Bounds without integrals for a quadratic-plus-quartic potential in three dimensions

(a) A particle in three dimensions has H = −∇² + V with V = r⁴ + r²/2 (ħ²/2m = 1). E₀ is its lowest energy. Enclose E₀ between the extremes of local energies.
(b) As in (a), with V = 9r⁴ + r²/2.

Bounds are rounded outwards (lower ones down, upper ones up). Gaps and percentages come from the rounded numbers as printed.

(a) The ground state has no node, so work among radial states. Here ∇²ψ = ψ″ + 2ψ′/r, with weight r².

The positive function φ = exp(−∫W dr) has the local energy U = Hφ/φ = V + div W − W², where div W = W′ + 2W/r. Barta's inequality gives E₀ ≥ inf U. If φ has finite energy, its energy is an average of U, so E₀ ≤ sup U too.

With W = br² + ar, U = (1 − b²)r⁴ − 2abr³ + (1/2 − a²)r² + 4br + 3a, and inf U is largest near a = 1.34 and b = 0.322. For W = r²/3 + 4r/3,
  div W = 4r/3 + 4 and W² = r⁴/9 + 8r³/9 + 16r²/9
  U = 8r⁴/9 − 8r³/9 − 23r²/18 + 4r/3 + 4
  U − 4 = 8r⁴/9 − 8r³/9 − 23r²/18 + 4r/3 = (8/9)r²(r − 5/4)² + (4/3)r(r − 1)² ≥ 0
so E₀ ≥ 4.

The same form can make sup U small instead. For W = r² + 2r/3,
  div W = 4r + 2 and W² = r⁴ + 4r³/3 + 4r²/9
  U = −4r³/3 + r²/18 + 4r + 2
  19/4 − U = 4r³/3 − r²/18 − 4r + 11/4 = (r − 1)²(4r/3 + 5/2) + (1/9)(r − 3/2)² ≥ 0
so E₀ ≤ 19/4 = 4.75. Here φ = e^(−r³/3 − r²/3) decays.

So 4.00 ≤ E₀ ≤ 4.75, a gap of 18% of the zero-point energy. Numerically (uncertified) E₀ ≈ 4.237. On the same scale the lower bound misses it by 5.6%, and the upper by 12%.

(b) With W = br² + ar, U = (9 − b²)r⁴ − 2abr³ + (1/2 − a²)r² + 4br + 3a, and inf U is largest near a = 2.55 and b = 1.04. For W = r² + 13r/5,
  div W = 4r + 39/5 and W² = r⁴ + 26r³/5 + 169r²/25
  U = 8r⁴ − 26r³/5 − 313r²/50 + 4r + 39/5
  U − 4707/625 = 8r⁴ − 26r³/5 − 313r²/50 + 4r + 168/625 = (r − 4/5)²(8r² + 38r/5 + 3/10) + (12/25)(r − 2/5)² ≥ 0
so E₀ ≥ 4707/625 > 7.53.

The same form can make sup U small instead. For W = 3r² + r,
  div W = 12r + 3 and W² = 9r⁴ + 6r³ + r²
  U = −6r³ − r²/2 + 12r + 3
  37/4 − U = 6r³ + r²/2 − 12r + 25/4 = (r − 3/4)²(6r + 71/16) + (81/16)(r − 31/36)² ≥ 0
so E₀ ≤ 37/4 = 9.25. Here φ = e^(−r³ − r²/2) decays.

With W = kr² + br + a, U = (9 − k²)r⁴ − 2bkr³ + (−2ak − b² + 1/2)r² + (4k − 2ab)r + 3b − a² + 2a/r, and inf U is largest near a = 0.230, b = 1.57 and k = 2.03. For W = 23r²/12 + 5r/3 + 5/24,
  div W = 23r/3 + 5 + 5/(12r) and W² = 529r⁴/144 + 115r³/18 + 515r²/144 + 25r/36 + 25/576
  U = 767r⁴/144 − 115r³/18 − 443r²/144 + 251r/36 + 2855/576 + 5/(12r)
  r(U − 399/50) = 767r⁵/144 − 115r⁴/18 − 443r³/144 + 251r²/36 − 43537r/14400 + 5/12 = (r − 4/5)²[(r − 1/3)²(767r/144 + 6139/1080) + 13993r/138240 + 1513/77760] + 1883r³/76800 + 217r²/144000 ≥ 0
so E₀ ≥ 399/50 = 7.98.

So 7.98 ≤ E₀ ≤ 9.25, a gap of 16% of the zero-point energy. Numerically (uncertified) E₀ ≈ 8.119. On the same scale the lower bounds 7.53 and 7.98 miss it by 7.3% and 1.7%, and the upper by 14%.